Contact forces on a line: energy bounds for ABC with masses 4 : 4 : 1

Particles on a continuous line, at zero total momentum, have H = Σpᵢ²/2mᵢ − Σgᵢⱼ δ(xᵢ − xⱼ), with ħ = 1, masses m_A = 4, m_B = 4 and m_C = 1, and couplings g_AC = 0, g_BC = 4 and g_AB = 1, 2 or 5. Bound the bottom E of the spectrum of ABC, and test its stability.

Bounds given as decimals are rounded outwards (lower ones down, upper ones up), and decimal values of ε down. Percentages come from the printed numbers.

Pairs. If the kinetic energy is shared out as Σaᵢⱼpᵢⱼ², with pᵢⱼ conjugate to xᵢ − xⱼ, each attractive pair contributes at least −g²/4a. With μ the reduced mass, the naive a = 1/(4μ) drops the pairs' overall motion, and Hall and Post's a = (mᵢ + mⱼ)/(2μΣm) does not. Their optimized version also mixes spectators' momenta into each pᵢⱼ (particles are numbered alphabetically). Percentages are gaps to the best upper bound, relative to its size.
For g_AB = 1, the attractive pairs AB and BC get a = (1/8, 5/16) and E ≥ −2 − 64/5 = −74/5 (98%), or a = (2/9, 25/72) and E ≥ −9/8 − 288/25 ≥ −12.645 (69%). With p₁₂ = (p₁ − p₂)/2 − (30/71)p₃ and p₂₃ = (p₂ − p₃)/2 + (21/64)p₁, the shares can be a = (0.23133, 0.62357), rounded down, and E ≥ −7.496 (0.46%).
For g_AB = 2, the attractive pairs AB and BC get a = (1/8, 5/16) and E ≥ −8 − 64/5 = −104/5 (97%), or a = (2/9, 25/72) and E ≥ −9/2 − 288/25 = −801/50 (52%). With p₁₂ = (p₁ − p₂)/2 − (19/64)p₃ and p₂₃ = (p₂ − p₃)/2 + (79/210)p₁, the shares can be a = (0.2405, 0.6150), rounded down, and E ≥ −10.67 (1.1%).
For g_AB = 5, the attractive pairs AB and BC get a = (1/8, 5/16) and E ≥ −50 − 64/5 = −314/5 (98%), or a = (2/9, 25/72) and E ≥ −225/8 − 288/25 ≥ −39.65 (25%). With p₁₂ = (p₁ − p₂)/2 − (2/19)p₃ and p₂₃ = (p₂ − p₃)/2 + (149/328)p₁, the shares can be a = (0.24877, 0.58615), rounded down, and E ≥ −31.95 (0.63%).

Orderings. Cut space into the orderings of the particles, and split each contact's g into shares y and y′ for the two orderings that meet there. In one ordering, give the particles numbers u that step up by y from left to right. Completing the squares |∂ᵢΨ + 2mᵢuᵢΨ|², with Σmu shifted to 0, absorbs those shares and leaves the energy ε = −2[Σmu² − (Σmu)²/Σm], so E ≥ min ε. One choice is y = g/2. Another is Barta's, 2mᵢuᵢ = −∂ᵢ ln ψ for ψ = exp(−Σκᵢⱼ|xᵢ − xⱼ|) with κ = μg, and then ε is ψ's local energy. Mirror images are counted together.
For g_AB = 1, κ = 2 (AB), 0 (AC) and 16/5 (BC).
ordering | ε for y = g/2 | 2mu from ψ | its ε
ABC | −10 | −2, −6/5, 16/5 | −29/5
ACB | −160/9 | −2, −16/5, 26/5 | −9
BAC | −10/9 | −26/5, 2, 16/5 | −9
Halving is limited by ACB, where u = (0, 0, 2) and E ≥ −2[16 − 8²/9] = −160/9 (138%). Barta's choice is limited by ACB, and gives E ≥ −9 (21%).
For g_AB = 2, κ = 4 (AB), 0 (AC) and 16/5 (BC).
ordering | ε for y = g/2 | 2mu from ψ | its ε
ABC | −136/9 | −4, 4/5, 16/5 | −36/5
ACB | −160/9 | −4, −16/5, 36/5 | −68/5
BAC | −40/9 | −36/5, 4, 16/5 | −68/5
Halving is limited by ACB, where u = (0, 0, 2) and E ≥ −2[16 − 8²/9] = −160/9 (69%). Barta's choice is limited by ACB, and gives E ≥ −68/5 (29%).
For g_AB = 5, κ = 10 (AB), 0 (AC) and 16/5 (BC).
ordering | ε for y = g/2 | 2mu from ψ | its ε
ABC | −394/9 | −10, 34/5, 16/5 | −117/5
ACB | −160/9 | −10, −16/5, 66/5 | −197/5
BAC | −250/9 | −66/5, 10, 16/5 | −197/5
Halving is limited by ABC, where u = (0, 5/2, 9/2) and E ≥ −2[181/4 − (29/2)²/9] = −394/9 (38%). Barta's choice is limited by ACB, and gives E ≥ −197/5 (24%).

Best shares. Maximizing min ε, with y + y′ ≥ g at each contact, is a convex problem, whose solution is rounded here. The last column compares its multipliers with the orderings' probabilities in the best one-term trial state, each rounded so that they add up to 1. For g_AB = 1:
ordering | y | ε | probability
ABC | 0.16, 1.96 | −7.501 | 0.442 / 0.472
ACB | −1.2, 2.04 | −7.488 | 0.334 / 0.321
BAC | 0.84, 1.2 | −7.488 | 0.224 / 0.207
So E ≥ −7.501, and with six decimals in y, E ≥ −7.494 (0.43%, 0.05 s).
For g_AB = 2:
ordering | y | ε | probability
ABC | 0.75, 1.8 | −10.66 | 0.421 / 0.473
ACB | −0.95, 2.2 | −10.66 | 0.254 / 0.233
BAC | 1.25, 0.95 | −10.66 | 0.325 / 0.294
So E ≥ −10.66 (1.0%, 0.01 s).
For g_AB = 5:
ordering | y | ε | probability
ABC | 2.41, 1.01 | −31.96 | 0.433 / 0.473
ACB | −0.4, 2.99 | −31.94 | 0.144 / 0.127
BAC | 2.59, 0.4 | −31.94 | 0.423 / 0.400
So E ≥ −31.96, and with six decimals in y, E ≥ −31.95 (0.63%, 0.01 s).

Upper bounds. The state exp(−Σ c × gap between neighbours) is continuous if each rate c depends only on the two groups that the gap separates, and an ordering then has weight Π1/c, as does its mirror image.
For g_AB = 1, ψ has c = 2 (A|BC), 26/5 (B|AC) and 16/5 (C|AB), and the weighted mean of its ε gives E ≤ −37/5. Rates (2.2, 5, 3.4) give −7.440, and a sum of six such terms gives −7.462 (0.9 s).
For g_AB = 2, ψ has c = 4 (A|BC), 36/5 (B|AC) and 16/5 (C|AB), and the weighted mean of its ε gives E ≤ −52/5. Rates (4.3, 6.9, 3.4) give −10.49, and a sum of six such terms gives −10.55 (0.8 s).
For g_AB = 5, ψ has c = 10 (A|BC), 66/5 (B|AC) and 16/5 (C|AB), and the weighted mean of its ε gives E ≤ −157/5. Rates (11, 13, 3.5) give −31.58, and a sum of six such terms gives −31.75 (0.8 s).

Result. The same method bounds the fragments, whose energies are the break-up thresholds. For g_AB = 1, −7.494 ≤ E ≤ −7.462. The thresholds obey E(BC) ≥ −32/5, E(AB) ≥ −1 and E(AC) ≥ 0, so ABC is stable by at least 1.0. For g_AB = 2, −10.66 ≤ E ≤ −10.55. The thresholds obey E(BC) ≥ −32/5, E(AB) ≥ −4 and E(AC) ≥ 0, so ABC is stable by at least 4.1. For g_AB = 5, −31.95 ≤ E ≤ −31.75. The thresholds obey E(AB) ≥ −25, E(BC) ≥ −32/5 and E(AC) ≥ 0, so ABC is stable by at least 6.7.